Model of an ion on a combination sideband and a blue sideband: which of two sectors lies lower

A doublet (σz = ±1, σ₊ = σ₋† = |↑⟩⟨↓|) couples to untruncated oscillators a and b. In units of a's quantum,
H = a†a + 1.25b†b + 0.25σz + 0.25(abσ₊ + a†b†σ₋) + (a†σ₊ + aσ₋).
E₁ is the lowest energy among the states that H connects to |0,0,↓⟩ (no quanta in a, none in b), and E₂ the same for |0,1,↓⟩. Enclose E₂ − E₁.

Bounds, which may include a small safety margin, are rounded outwards (lower ones down, upper ones up), and pivots are rounded down. Gaps come from the printed numbers.

First sector. abσ₊ annihilates |0,0,↓⟩, and a†σ₊ and a†b†σ₋ alternately generate |0,0,↓⟩, |1,0,↑⟩, |2,1,↓⟩, |3,1,↑⟩, |4,2,↓⟩, …. In this chain d(n) = ⟨n|H|n⟩ and β(n) = ⟨n−1|H|n⟩², counting sites from 0.
|2j,j,↓⟩: d(2j) = 2j + 1.25j − 0.25 = 3.25j − 0.25, β(2j) = 0.0625j(2j).
|2j+1,j,↑⟩: d(2j+1) = (2j+1) + 1.25j + 0.25 = 3.25j + 1.25, β(2j+1) = 2j+1.
Thus d = −0.25, 1.25, 3, 4.5, 6.25, 7.75, 9.5, 11, … and β = 0, 1, 0.125, 3, 0.5, 5, 1.125, 7, ….

Second sector. abσ₊ annihilates |0,1,↓⟩, and a†σ₊ and a†b†σ₋ alternately generate |0,1,↓⟩, |1,1,↑⟩, |2,2,↓⟩, |3,2,↑⟩, |4,3,↓⟩, ….
|2j,j+1,↓⟩: d(2j) = 2j + 1.25(j+1) − 0.25 = 3.25j + 1, β(2j) = 0.0625(j+1)(2j).
|2j+1,j+1,↑⟩: d(2j+1) = (2j+1) + 1.25(j+1) + 0.25 = 3.25j + 2.5, β(2j+1) = 2j+1.
Thus d = 1, 2.5, 4.25, 5.75, 7.5, 9, 10.75, 12.25, … and β = 0, 1, 0.25, 3, 0.75, 5, 1.5, 7, ….

In the first sector, ψ = (20, −10, 1) has Σψ² = 501 and Σdψ² = −100 + 125 + 3 = 28, and the links subtract 2(200√1 + 10√0.125) ≥ 407.07, so ⟨H⟩ ≤ (28 − 407.07)/501 ≤ −0.756. For any weight q > 0, a link can lower the energy by at most qψ(n)² + (β/q)ψ(n−1)², by a completed square. So H ≥ diag R, with R(n) = d(n) − q(n) − β(n+1)/q(n+1) and q(0) = 0. In the second sector, q(2j) = 1.25(j+1) and q(2j+1) = 1.25(2j+1) give, for n ≥ 1,
R(2j) = 3.25j + 1 − 1.25(j+1) − 0.8 = 2j − 1.05,
R(2j+1) = 3.25j + 2.5 − 1.25(2j+1) − 0.05(2j+2) = 0.65j + 1.15.
Beyond site 3, R(n) ≥ R(5) = 2.45 ≥ x = 0.483, so there the pivots of H − x, eliminated inwards by p(n) = d(n) − x − β(n+1)/p(n+1), are at least q(n). From q(4) = 3.75, rounding down:
p(3): 5.267 − 0.75/3.75 → 5.067
p(2): 3.767 − 3/5.067 → 3.174
p(1): 2.017 − 0.25/3.174 → 1.938
p(0): 0.517 − 1/1.938 → 0.001
All are positive, so E₂ ≥ 0.483 > −0.756 ≥ E₁.

Conversely, for E₂, ψ = (50, −26, 4, −1) has Σψ² = 3193 and Σdψ² = 2500 + 1690 + 68 + 5.75 = 4263.75, and the links subtract 2(1300√1 + 104√0.25 + 4√3) ≥ 2717.8, so ⟨H⟩ ≤ (4263.75 − 2717.8)/3193 ≤ 0.485. For E₁, q(2j) = 1.25(2j) and q(2j+1) = 1.25(2j+1) give
R(2j) = 3.25j − 0.25 − 1.25(2j) − 0.8 = 0.75j − 1.05,
R(2j+1) = 3.25j + 1.25 − 1.25(2j+1) − 0.05(j+1) = 0.7j − 0.05.
Beyond site 3, R(n) ≥ R(4) = 0.45 ≥ x = −0.759, and from q(4) = 5:
p(3): 5.259 − 0.5/5 → 5.159
p(2): 3.759 − 3/5.159 → 3.177
p(1): 2.009 − 0.125/3.177 → 1.969
p(0): 0.509 − 1/1.969 → 0.001
Hence 1.239 ≤ E₂ − E₁ ≤ 0.485 + 0.759 = 1.244.

With more digits, and the two gaps' sum relative to the splitting of about 1.24:
last site kept | E₁ | E₂ | both gaps/splitting | decided | time
1 | [−0.761, −0.749] | [0.479, 0.501] | 0.027 | yes | 6 ms
2 | [−0.7586, −0.7567] | [0.4826, 0.4865] | 0.0047 | yes | 7 ms
3 | [−0.757971, −0.757942] | [0.48384, 0.48396] | 1.2e-4 | yes | 6 ms
So 1.24178 ≤ E₂ − E₁ ≤ 1.24194 from the last row, against 1.25 without the coupling. The last row's upper states have ⟨a†a⟩ ≈ 0.210, ⟨b†b⟩ ≈ 0.00279 and ⟨σz⟩ ≈ −0.590, against ⟨a†a⟩ ≈ 0.221, ⟨b†b⟩ ≈ 1.01 and ⟨σz⟩ ≈ −0.581 (uncertified).

With the couplings scaled by λ:
λ | E₂ − E₁
0.25 | [1.249, 1.250]
0.5 | [1.249, 1.250]
0.75 | [1.246, 1.247]
1 | [1.241, 1.242]
1.25 | [1.234, 1.235]
1.5 | [1.222, 1.223]
2 | [1.184, 1.185]